Casimir bounds for Mn₁₃Cu₂ as a 15-site fragment of the triangular lattice

Sites 1…5, 7, 8, 9, 11…15 are Mn²⁺ (s = 5/2); sites 6, 10 are Cu²⁺ (s = 1/2). H = Σ J Sᵢ·Sⱼ over 30 bonds (model values, cm⁻¹):
J = 30 on 5–6, 6–9, 7–10, 10–11
J = 6 on 1–4, 2–5, 3–7, 5–8, 7–8, 8–9, 8–11, 9–13, 11–14, 12–15
J = 1 on 1–2, 1–3, 2–4, 3–4, 4–5, 4–7, 4–8, 5–9, 7–11, 8–12, 9–12, 11–12, 12–13, 12–14, 13–15, 14–15
Bound E₀, the lowest of its 5.2×10¹⁰ energies, by splitting H into solvable pieces.

Bounds, including those in the coupled state's steps, are rounded outwards (lower ones down, upper ones up). Gaps, the slack and its shares come from the printed numbers.

If H is a sum of pieces, E₀ is at least the sum of their lowest eigenvalues. S(A) sums the spins on the sites A, so S(A)² = Σ s(s+1) + 2Σ Sᵢ·Sⱼ. Two such spins of sizes a and b, coupled to c (written a ⊗ b → c), have S(A)·S(B) = [c(c+1) − a(a+1) − b(b+1)]/2. Images are under the 4 symmetries generated by (2 3)(5 7)(6 10)(9 11)(13 14) and (1 15)(2 13)(3 14)(4 12)(5 9)(7 11).

Minimizing each bond, E₀ ≥ −16×(5/2)×(5/2 + 1) − 10×6×(5/2)×(5/2 + 1) − 4×30×(1/2)×(5/2 + 1) = −875. That would need S₄·S(1,2,3,5,7,8) = −6×8.75 = −52.5, below its minimum −40.

A star is a site with some of its neighbours. A linear program shares the couplings among stars:
  0.5 S₄·S(1,2,3,5,8) ≥ −0.5×(5/2)×(25/2 + 1) = −16.875; likewise S₄·S(1,2,3,7,8), S₁₂·S(8,9,13,14,15) and S₁₂·S(8,11,13,14,15)
  0.5 S₅·S(2,4,6,8,9) ≥ −0.5×(5/2)×(21/2 + 1) = −14.375; likewise S₇·S(3,4,8,10,11), S₉·S(5,6,8,12,13) and S₁₁·S(7,8,10,12,14)
  S₁·S(2,3,4) ≥ −(5/2)×(15/2 + 1) = −21.25; likewise S₁₅·S(12,13,14)
  5.5 S₅·S(2,6,8) ≥ −5.5×(5/2)×(11/2 + 1) = −89.375; likewise S₇·S(3,8,10), S₉·S(6,8,13) and S₁₁·S(8,10,14)
  24 S₆·S(5,9) ≥ −24×(1/2)×(5 + 1) = −72; likewise S₁₀·S(7,11)
  4 S₁·S₄ ≥ −4×(5/2)×(5/2 + 1) = −35; likewise S₁₂·S₁₅
Pairs in several pieces get their full J: 4 + 1 + 2×0.5 = 6 on 1–4; 2×0.5 = 1 on 2–4, 4–5, 4–8, 5–9; 5.5 + 0.5 = 6 on 2–5, 5–8; 24 + 5.5 + 0.5 = 30 on 5–6 (and pairs equivalent by symmetry). So E₀ ≥ −4×16.875 − 4×14.375 − 2×21.25 − 4×89.375 − 2×72 − 2×35 = −739. No weights do better: ⟨Sᵢ·Sⱼ⟩ = −6.25 on 1–2, 2–4, 4–5, 4–8, 5–8, 5–9; −8.75 on 1–4; −8.5 on 2–5; −1.5 on 5–6 (and images) obeys all such inequalities at this energy. But it makes S(1,2,4)² = 26.25 + 2×(−2×6.25 − 8.75) = −16.25, below its minimum 0.75.

Adding triangles:
  0.5 S₅·S(2,4,6,8) ≥ −0.5×(5/2)×(8 + 1) = −11.25; likewise S₇·S(3,4,8,10), S₉·S(6,8,12,13) and S₁₁·S(8,10,12,14)
  4 S₅·S(2,6,8) ≥ −4×(5/2)×(11/2 + 1) = −65; likewise S₇·S(3,8,10), S₉·S(6,8,13) and S₁₁·S(8,10,14)
  0.5 S(1,2,4)² ≥ 0.5×(1/2)×(3/2) = 0.375; likewise S(1,3,4)², S(12,13,15)² and S(12,14,15)²
  0.25 S(4,5,8)² ≥ 0.25×(1/2)×(3/2) = 0.1875; likewise S(4,7,8)², S(8,9,12)² and S(8,11,12)²
  1.5 S₅·S(2,6) ≥ −1.5×(5/2)×(3 + 1) = −15; likewise S₇·S(3,10), S₉·S(6,13) and S₁₁·S(10,14)
  0.5 S(5,8,9)² ≥ 0.5×(1/2)×(3/2) = 0.375; likewise S(7,8,11)²
  24 S₆·S(5,9) ≥ −24×(1/2)×(5 + 1) = −72; likewise S₁₀·S(7,11)
  4 S₁·S₄ ≥ −4×(5/2)×(5/2 + 1) = −35; likewise S₁₂·S₁₅
Pairs in several pieces get their full J: 4 + 2×1 = 6 on 1–4; 4 + 1.5 + 0.5 = 6 on 2–5; 2×0.5 = 1 on 4–5, 4–8; 24 + 4 + 1.5 + 0.5 = 30 on 5–6; 4 + 1 + 2×0.5 = 6 on 5–8 (and pairs equivalent by symmetry). Subtract the squares' s(s+1) terms, 12×8.75 = 105. So E₀ ≥ −4×11.25 − 4×65 + 4×0.375 + 4×0.1875 − 4×15 + 2×0.375 − 2×72 − 2×35 − 105 = −681. Bicliques such as S(1,4)·S(2,3) gain nothing.

S(A)², S(B)² and S(A)·S(B) commute, so mixed pieces are solvable too, bonded or not:
  (32/33) S₅·S(2,4,6,8) + (5/33) S(2,4,6,8)² is least at 5/2 ⊗ 8 → 11/2: (32/33)×(−45/2) + (5/33)×72 = −120/11 [4 images]
  −(10/33) S₆·S(2,4,5,8) + (1/66) S(2,4,5,8)² is least at 1/2 ⊗ 5 → 11/2: −(10/33)×(5/2) + (1/66)×30 = −10/33 [4 images]
  S(1,4)·S(2,3) + 3 S(1,4)² is least at 1 ⊗ 5 → 4: (−6) + 3×2 = 0 [2 images]
  5 S₅·S(2,6,8) ≥ −5×(5/2)×(11/2 + 1) = −325/4; likewise S₇·S(3,8,10), S₉·S(6,8,13) and S₁₁·S(8,10,14)
  −(1/3) S₂·S(4,8) + (1/12) S(4,8)² is least at 5/2 ⊗ 5 → 15/2: −(1/3)×(25/2) + (1/12)×30 = −5/3 [4 images]
  (73/3) S₆·S(5,9) + (1/2) S(5,9)² is least at 1/2 ⊗ 5 → 9/2: (73/3)×(−3) + (1/2)×30 = −58 [2 images]
Pairs in several pieces get their full J: 1 + 10/33 + 1/33 − 1/3 = 1 on 2–4; 5 + 32/33 + 1/33 = 6 on 2–5, 5–8; 10/33 − 10/33 = 0 on 2–6, 4–6; 10/33 + 1/33 − 1/3 = 0 on 2–8; 32/33 + 1/33 = 1 on 4–5; 2×10/33 + 2×1/6 + 2×1/33 = 1 on 4–8; 73/3 + 5 + 32/33 − 10/33 = 30 on 5–6; 2×10/33 − 2×10/33 = 0 on 6–8 (and pairs equivalent by symmetry). Subtract the squares' s(s+1) terms, (184/11)×(35/4) + (20/33)×(3/4) = 1615/11. So E₀ ≥ −4×120/11 − 4×10/33 − 4×325/4 − 4×5/3 − 2×58 − 1615/11 = −1918/3.

Any state's mean energy bounds E₀ from above. A collinear state with 2, 3, 4, 6, 8, 10, 12, 13, 14 down frustrates 2–4, 3–4, 4–8, 5–9, 7–11, 8–12, 12–13, 12–14 and gives −14×37.5 − 8×6.25 + 8×6.25 = −525. In a coupled state Sᵢ acts as gᵢS(A) (projection theorem), with g = 1 at first. Joining A to B adds the energy K times the product S(A)·S(B), where K = Σ J gᵢgⱼ over the bonds between them:
  Align S(2,13) to 5: g = 1/2.
  Align S(3,8,14) to 15/2: g = 1/3.
  Align S(5,9) to 5: g = 1/2, inner bonds 1×6.25 = 6.25.
  Align S(7,11) to 5: g = 1/2, inner bonds 1×6.25 = 6.25.
  S₁₂ with S₁₅, 5/2 ⊗ 5/2 → 0: product (0 − 8.75 − 8.75)/2 = −8.75, K = 6, energy −52.5.
  S₁ with S₄, 5/2 ⊗ 5/2 → 0: product (0 − 8.75 − 8.75)/2 = −8.75, K = 6, energy −52.5.
  S(7,11) with S₁₀, 5 ⊗ 1/2 → 9/2: product (24.75 − 30 − 0.75)/2 = −3, K = 2×30×(1/2) = 30, energy −90; g scales by (30 − 3)/24.75 = 12/11 and −1/11.
  S(3,8,14) with S(7,10,11), 15/2 ⊗ 9/2 → 3: product (12 − 63.75 − 24.75)/2 = −38.25, K = 4×6×(1/3)×(6/11) = 48/11, energy −1836/11; g scales by (63.75 − 38.25)/12 = 17/8 and −9/8.
  S(2,13) with S(3,7,8,10,11,14), 5 ⊗ 3 → 8: product (72 − 30 − 12)/2 = 15, K = 0, energy 0; g scales by (30 + 15)/72 = 5/8 and 3/8.
  S(5,9) with S₆, 5 ⊗ 1/2 → 9/2: product (24.75 − 30 − 0.75)/2 = −3, K = 2×30×(1/2) = 30, energy −90; g scales by (30 − 3)/24.75 = 12/11 and −1/11.
  S(2,3,7,8,10,11,13,14) with S(5,6,9), 8 ⊗ 9/2 → 7/2: product (15.75 − 72 − 24.75)/2 = −40.5, K = 2×6×(5/16)×(6/11) + 2×6×(17/64)×(6/11) = 333/88, energy < −153.255.
So E₀ ≤ 2×6.25 − 2×52.5 − 2×90 − 1836/11 − 153.255 < −592.66, with S = 7/2 carried by S(2,3,5…11,13,14).

method | certified E₀ | relative gap to −613.90
30 bonds | ≥ −875.00 | 43%
+ 301 stars | ≥ −739.00 | 20%
+ 16 triangles | ≥ −681.00 | 11%
+ 18 bicliques | ≥ −681.00 | 11%
20 pieces as above | ≥ −639.34 | 4.1%
SDP, ⟨O†O⟩ ≥ 0 for O linear in the spins (34 moments, <0.1 s) | ≥ −832.41 | 36%
SDP, O quadratic (1452 moments, 3 s) | ≥ −615.68 | 0.29%
collinear | ≤ −525.00 | 14%
coupled | ≤ −592.66 | 3.5%
matrix-product state (80 multiplets kept, S = 7/2, 6 s) | ≤ −613.90 | 0

Uncertified ⟨Sᵢ·Sⱼ⟩, averaged over images, in the matrix-product state (coupled state in brackets): −4.03 (0.00) on 1–2, −8.51 (−8.75) on 1–4, 3.93 (0.00) on 2–4, −7.52 (−6.93) on 2–5, −3.77 (0.00) on 4–5, 3.45 (0.00) on 4–8, −1.47 (−1.50) on 5–6, −6.57 (−6.41) on 5–8, 5.75 (6.25) on 5–9. The last split's slack, −613.9 + 639.34 = 25.44, divides among its pieces by how far their means in that state (from unrounded correlations) exceed their minima:
piece | mean | minimum | share with images
5 S₅·S(2,6,8) | −77.8 | −81.25 | 54%
(32/33) S₅·S(2,4,6,8) + (5/33) S(2,4,6,8)² | −9.75 | −120/11 | 18%
S(1,4)·S(2,3) + 3 S(1,4)² | 1.2 | 0 | 9%
(73/3) S₆·S(5,9) + 0.5 S(5,9)² | −57.07 | −58 | 7%
−(1/3) S₂·S(4,8) + (1/12) S(4,8)² | −1.24 | −5/3 | 7%
−(10/33) S₆·S(2,4,5,8) + (1/66) S(2,4,5,8)² | −0.05 | −10/33 | 4%
Rounding makes the shares total 99%.